Barta's bound for the XY model on a polyhedron of 18 quadrilaterals

For 20 spins 1/2, H = Σ (SᵢˣSⱼˣ + SᵢʸSⱼʸ) over 36 bonds: the path 1–2–…–20, 1–4, 1–8, 2–7, 3–6, 4–9, 5–10, 5–14, 6–13, 8–13, 9–12, 10–15, 11–16, 11–18, 12–19, 14–19, 15–20, 17–20. Bound the lowest energy E with total Sᶻ = 0, and the step from E to the lowest energy with Sᶻ = 1.

Bounds are rounded outwards (lower ones down, upper ones up) unless marked “about”, and the stars' minima are rounded down. Errors and the step's range come from the printed bounds.

Rotating the sublattice {1,3,5,7,9,11,13,15,17,19} by π about z (Marshall) makes every exchange element −1/2, so E ≥ min Hψ/ψ for any ψ > 0 on the 184,756 configurations with 10 spins down. If a counts antiparallel bonds, ψ = 1 has Hψ/ψ = −0.5a. As a is at most 36 and averages 36×2×10×10/(20×19) = 360/19, −18 ≤ E ≤ −9.473.

Take ψ = tᵃ with t = 1.1. Exchanging an antiparallel bond's spins adds −½t^(the change in a) to the diagonal energy. The worst configuration at 15 of the 27 values of a:
a | configurations | down spins of the worst | Hψ/ψ
36 | 2 | {1,3,5,7,9,11,13,15,17,19} | −½(6t⁻⁴ + 12t⁻⁵ + 18t⁻⁶) ≥ −10.855
31 | 36 | {2,4,6,8,10,12,14,15,17,18} | −½(2t + 2 + 2t⁻¹ + 2t⁻² + 9t⁻⁴ + 6t⁻⁵ + 8t⁻⁶) ≥ −11.030
29 | 132 | {1,3,5,7,9,12,13,15,17,18} | −½(2t² + 2t + 2 + 2t⁻² + 2t⁻³ + 11t⁻⁴ + 6t⁻⁵ + 2t⁻⁶) ≥ −11.072
27 | 680 | {1,3,5,7,10,12,13,15,17,18} | −½(t² + t + 5 + 3t⁻¹ + 6t⁻² + 4t⁻³ + 5t⁻⁴ + 2t⁻⁵) ≥ −11.330
26 | 1290 | {1,3,5,7,8,11,12,14,15,17} | −½(2t² + 4 + 4t⁻¹ + 10t⁻² + 4t⁻³ + 2t⁻⁴) ≥ −11.347
25 | 2640 | {3,4,5,7,8,11,12,14,15,17} | −½(t² + t + 7 + 5t⁻¹ + 8t⁻² + 2t⁻³ + t⁻⁴) ≥ −11.327
23 | 8676 | {2,4,5,7,9,11,12,14,15,17} | −½(6t² + 4t + 2 + 2t⁻¹ + 4t⁻² + 2t⁻³ + 3t⁻⁴) ≥ −11.168
21 | 19,368 | {1,2,3,9,10,13,14,15,17,18} | −½(t⁴ + 4t² + 5t + 5 + 3t⁻¹ + 3t⁻²) ≥ −11.006
19 | 26,076 | {1,3,6,8,10,11,13,14,15,18} | −½(t⁴ + t³ + 5t² + 7t + 5) ≥ −10.773
17 | 21,648 | {1,4,5,6,11,12,13,14,16,17} | −½(2t⁴ + 2t³ + 8t² + 4t + 1) ≥ −10.336
15 | 9968 | {2,3,6,9…13,15,16} | −½(t⁶ + t⁵ + 2t⁴ + 2t³ + 7t² + t + 1) ≥ −9.772
13 | 2508 | {2,7…13,15,16} | −½(3t⁶ + t⁵ + t⁴ + 3t³ + 4t² + 1) ≥ −9.112
11 | 444 | {2…7,9,10,11,12} | −½(2t⁶ + 3t⁴ + 4t³ + 2t²) ≥ −7.840
9 | 48 | {1…6,8,9,10,13} | −½(4t⁴ + 2t² + 2t + 1) ≥ −5.739
6 | 8 | {1…10} | −½(2t⁶ + 4t⁴) ≥ −4.700
The other values of a give at least −11.325, so E ≥ −11.347.

For comparison, a star of d bonds with Sᶻ = m has its lowest level at −Δ/4 − ½√((d+1)²/4 + (Δ² − 1)m²) if |m| ≤ (d − 1)/2, where Δ = 0 is the zz coupling. Its polarized states, at Δd/4, lie higher. H is the sum of the stars of 3 and 4 bonds around {1,3,5,7,9,11,13,15,17,19}, with the minima −4/4 and −½√(2.5² − 1×0.5²), so E ≥ −4×1 − 6×1.225 = −11.35.

The eigenvector certifies −10.20116 ≤ E ≤ −10.20115. Barta's and Rayleigh's bounds, each optimized, with parameters counted after symmetry and errors relative to that upper end:
  tᵃ (1 parameter, 0.5 s): −11.300 (11%) and −10.050 (1.5%)
  a factor per bond (4 parameters, 0.5 s): −11.240 (10%) and −10.063 (1.4%)
  + pairs at distance 2 (12 parameters, 1 s): −10.638 (4.3%) and −10.162 (0.38%)
  + all pairs (24 parameters, 2 s): −10.473 (2.7%) and −10.1953 (0.057%)
Rayleigh's best t is about 1.142, and at its unrounded value Barta's bound is about −11.8.

With 9 spins down, such functions give [−10.356, −10.0846]. So by them alone the step lies between −10.356 + 10.1953 = −0.1607 and −10.0846 + 10.473 = 0.3884, which doesn't even show its sign. That sector's eigenvector certifies [−10.08957, −10.08956], and the two eigenvectors narrow the difference to [0.11158, 0.1116].